Pairing of 10 active electrons in levels of a periodic 4×6 tight-binding lattice: quasi-spin bounds

The model keeps five levels at ε = 0, 1, 2, 3, 4 (in model units), with room for 1, 2, 2, 6, 2 time-reversed pairs. Of the 10 electrons, two in level 4 stay unpaired (seniority 2), and their fixed energy 6 is left out. With p_j pairs in level j, and S₊ = Σ S_j₊ creating a pair in any state,
H = 2 p₂ + 4 p₃ + 6 p₄ + 8 p₅ − G S₊S₋, G = 0.4.
Bound the lowest energy E in this sector.

Bounds are rounded outwards (lower ones down, upper ones up), and the terms that go into them to the safe side. Gaps come from the printed numbers, unless stated otherwise.

Blocking leaves Ω = 1, 2, 2, 4, 2 places for 4 pairs. The levels are quasi-spins 1/2, 1, 1, 2, 1, with S_j₊S_j₋ = p_j(Ω_j − p_j + 1). The Fermi sea p = (1, 2, 1, 0, 0) gives E ≤ 8 − 0.4·(1·1 + 2·1 + 1·2) = 6. The total quasi-spin is ≤ 11/2, so its Casimir gives S₊S₋ ≤ 4·8 = 32 and E ≥ 8 − 0.4·32 = −4.8. The state φ that attains 32 fills each level to 4/11, and has energy (4/11)·52 − 12.8 ≤ 6.11.

Cauchy–Schwarz. With weights w = 0.16, 0.23, 0.22, 0.28, 0.11 of sum 1, S₊S₋ ≤ Σ S_j₊S_j₋/w_j, so H ≥ Σ f_j(p_j) with convex f_j:
f₁ = −(0.4/0.16) p(2 − p), increments −2.50
f₂ = 2 p − (0.4/0.23) p(3 − p), increments −1.48, 2.00
f₃ = 4 p − (0.4/0.22) p(3 − p), increments 0.36, 4.00
f₄ = 6 p − (0.4/0.28) p(5 − p), increments 0.29, 3.14, 6.00, 8.86
f₅ = 8 p − (0.4/0.11) p(3 − p), increments 0.73, 8.00
The 4 smallest increments end at 0.36 (next: 0.73) and give p = (1, 1, 1, 1, 0), so E ≥ −2.5 − 1.479 + 0.363 + 0.285 + 0 ≥ −3.34.

Pair vibrations (RPA). Close the lowest two levels, with three pairs and energy 4. Let b = S_j₋/√Ω_j above and S_j₊/√Ω_j below. Then b†b is at most the number of excitations and [b, b†] ≤ 1, so Bogoliubov's sum of squares for true bosons, if stable, still bounds H from below. Give the bosons the coupling 0.16, and bound the other 0.24 of G by the Casimir. The modes solve
1/z + 2/(z − 2) + 2/(4 − z) + 4/(6 − z) + 2/(8 − z) = 1/0.16.
At z = 3.163 the left side is at most 0.3162 + 1.7197 + 2.3895 + 1.4100 + 0.4135 < 1/0.16, so this chemical potential is stable, and the roots below that are ≤ 0.171 and 2.746. Their shifts from the closed levels give the zero-point energy, and the extra pair counts at the chemical potential, so E ≥ 4 + 3.163 − (0.171 − 0) − (2.746 − 2) − 0.24·32 ≥ −1.44.

Two-level pieces. Write H as a sum of four pieces, each with one step of the spectrum and a share of G, so that E is at least the sum of their minima. With q pairs above level k, a piece is tridiagonal in q, for two quasi-spins that Perron–Frobenius makes maximal.
k | piece | quasi-spins | q | lowest ≥
1 | 2 q − 0.008 S₊S₋ | 1/2, 5 | 3 to 4 | 5.799
2 | 2 q − 0.18 S₊S₋ | 3/2, 4 | 1 to 4 | −1.162
3 | 2 q − 0.188 S₊S₋ | 5/2, 3 | 0 to 4 | −3.006
4 | 2 q − 0.024 S₊S₋ | 9/2, 1 | 0 to 2 | −0.590
Piece 1 has diagonal (5.8, 7.776) and off-diagonal −0.008·(√28). Shifted by −5.799, its pivots are 0.00100, 0.19 > 0.
Piece 2 has diagonal (0.02, 0.76, 2.22, 4.4) and off-diagonal −0.18·(√42, √72, √60). Shifted by 1.162, its pivots are 1.18, 0.771, 0.355, 0.090 > 0.
Piece 4 has diagonal (−0.576, 1.448, 3.568) and off-diagonal −0.024·(√48, √42). Shifted by 0.590, its pivots are 0.0140, 0.0631, 3.8 > 0.
Summing all four, E ≥ 1.04.

Barta. No off-diagonal element of H is positive, so E is at least the least local energy Hψ/ψ of any ψ > 0. With the amplitude Π x_j^p_j on each placement of the 4 pairs, Hψ/ψ = Σ 2ε_j p_j − G[4 + (Σ p_j/x_j)(Σ (Ω_j − p_j) x_j)]. For x = 1, 0.946, 0.504, 0.339, 0.261, the five lowest of the 40 fillings p and the highest are
(0, 0, 0, 4, 0): 24 − 0.4·(4 + 11.8·4.422) ≥ 1.52
(1, 0, 2, 1, 0): 14 − 0.4·(4 + 7.919·3.431) ≥ 1.53
(1, 2, 1, 0, 0): 8 − 0.4·(4 + 5.099·2.382) ≥ 1.54
(0, 0, 0, 2, 2): 28 − 0.4·(4 + 13.563·4.578) ≥ 1.56
(0, 0, 0, 3, 1): 26 − 0.4·(4 + 12.681·4.5) ≥ 1.57
(0, 2, 0, 0, 2): 20 − 0.4·(4 + 9.778·3.364) ≥ 5.24
So E ≥ 1.52.

The projected BCS state (S₁₊ + 0.67 S₂₊ + 0.39 S₃₊ + 0.23 S₄₊ + 0.16 S₅₊)⁴|blocked⟩/4! has a squared norm of about 0.291, the t⁴ coefficient of (1 + t) (1 + 0.4489 t)² (1 + 0.1521 t)² (1 + 0.0529 t)⁴ (1 + 0.0256 t)². It has ⟨p⟩ ≈ 0.855, 1.42, 0.830, 0.710, 0.182 and, from unrounded values, Σ 2ε_j⟨p_j⟩ ≤ 11.8806 and ⟨S₊S₋⟩ ≥ 23.6685, so E ≤ 11.8806 − 0.4·23.6685 ≤ 2.414. Barta's least and greatest local energies Hψ/ψ for a converged ψ > 0 (40 components, 10 ms) give 2.395 ≤ E ≤ 2.396, with ⟨p⟩ ≈ 0.854, 1.42, 0.816, 0.722, 0.188. That upper bound is a gain of 3.604 on the sea, of which this projected state misses 0.50%.

The column G = 0.4 gives the gap from each lower bound above to 2.396, as a share of that gain. The other two use their own gains, and retuned, unrounded bounds.
method | G = 0.1 | G = 0.4 | G = 1.6 | time
Casimir | 1793% | 200% | 30% | <1 ms
Cauchy–Schwarz | 821% | 159% | 59% | 40 ms
bosons | 44% | 106% | 20% | 0.1 s
two-level pieces | 295% | 38% | 2.1% | 90 ms
Barta | 178% | 24% | 0.98% | 20 ms